A pseudospin-7/2 Bose gas with collision energies 3, 6, 0, 1: bounds for all particle numbers

N bosons share the 8 states of a pseudospin f = 7/2, such as the lowest Landau level of a sphere with 7 vortices. With n_F the number of pairs of total spin F = 1, 3, 5, 7,
H = 3 n₁ + 6 n₃ + n₇.
Bound the ground-state energy E_N for every N, and the energy per pair e = lim 2E_N/N².

Bounds are rounded outwards (lower ones down, upper ones up). Gaps and percentages come from the printed numbers.

The energy per pair is linear in the fractions x_F of pairs with each F, and any condensate bounds it from above. In one Zeeman state the x_F are squared Clebsch–Gordan coefficients, and the energies are about 1 for |7/2⟩, 0.5385 for |5/2⟩, 2.259 for |3/2⟩ and 2.070 for |1/2⟩. The lowest has x = (0, 0, 6/13, 7/13) and the energy 7/13. Among all superpositions of two Zeeman states, the following have the two lowest interior minima. The state √p |7/2⟩ + √(1 − p) |1/2⟩ has p² + (6217/3003) (1 − p)² + (5/13) p(1 − p), which is at most 0.7571 at p = 0.699. The state √p |7/2⟩ + √(1 − p) |3/2⟩ has p² + (323/143) (1 − p)² + (12/13) p(1 − p), which is 3803/4342 ≤ 0.8759 at p = 257/334. A search over all 8 amplitudes finds nothing below the best of these, so e ≤ 0.5385, with x ≈ (0, 0, 0.462, 0.538).

For k = 1, …, 7, the rank-k multipole's square, N + 2 Σ R_k(F) n_F with the 6j symbol R_k(F) = 8{7/2 7/2 F; 7/2 7/2 k}, isn't negative. So G_k = Σ R_k(F) x_F ≥ −1/(N − 1), which tends to 0. Minimizing over the x_F under such conditions bounds e from below. Start from e ≥ 0 at x₅ = 1, and each time impose the violated one that gains most.
1. G₂ = (85 x₁ + 5 x₃ − 55 x₅ + 49 x₇)/105 is −11/21 there. Imposing G₂ ≥ 0 gives e ≥ 0.5288, at x₅ = 49/104 and x₇ = 55/104. In its place, G₁ (which was −0.048) would give 0.0576 and G₃ (which was −0.013) would give 0.0576.
All 7 now hold. As Σ x_F = 1,
3 x₁ + 6 x₃ + x₇ = 55/104 + (105/104) G₂ + (43/26) x₁ + (141/26) x₃,
so for every N, (55/104) N(N − 1) − (105/104) N ≤ 2E_N ≤ (7/13) N(N − 1).

Unrounded, the best condensate has G₁ ≈ 0.40, G₂ ≈ 0.0095, G₃ ≈ 0.11, G₄ ≈ 0.24, G₅ ≈ 0.18, G₆ ≈ 0.058, G₇ ≈ 0.0076. With its energy rounded up to 0.5385, the excess of 0.0097 over 0.5288 comes from the certificate's terms (multiplier times value in the unrounded state), led by (105/104)·0.00952 for G₂ (99%). The other 1% is rounding.

Any q of the bosons have at least the q-particle ground energy, so that energy per pair also bounds e. It can be taken for the plain H, or after subtracting the best multiples of the G_k.
q | levels | e ≥, plain | e ≥, with G_k | gap | time
2 | 4 | 0.0000 | 0.5288 | 0.75% | <1 ms
3 | 10 | 0.2692 | 0.5288 | 0.75% | 20 ms
4 | 24 | 0.3589 | 0.5288 | 0.75% | 40 ms
6 | 94 | 0.4307 | 0.5288 | 0.75% | 50 ms
8 | 289 | 0.4615 | 0.5288 | 0.75% | 0.1 s
Gaps are shares of 11/6 − 0.5385, the gain over the mean pair energy. So 0.5288 ≤ e ≤ 0.5385. With the energy capped at that upper bound, the linear program proves that the optimal condensate has x₁ ≤ 0.006 and a spin per boson, √(15.75 G₁), of 2.43 to 2.51.

At finite N, the bounds on E_N are:
N | ≥ (same certificate) | ≥ (linear program at this N) | ≤ (diagonalization) | ≤ (condensate)
6 | 4.9 | 4.9 | 6.5 | 8.1
8 | 10.7 | 10.7 | 13.0 | 15.1
9 | 14.4 | 14.4 | 17.0 | 19.4
12 | 28.8 | 28.8 | 32.4 | 35.6
16 | 55.3 | 55.3 | 60.4 | 64.7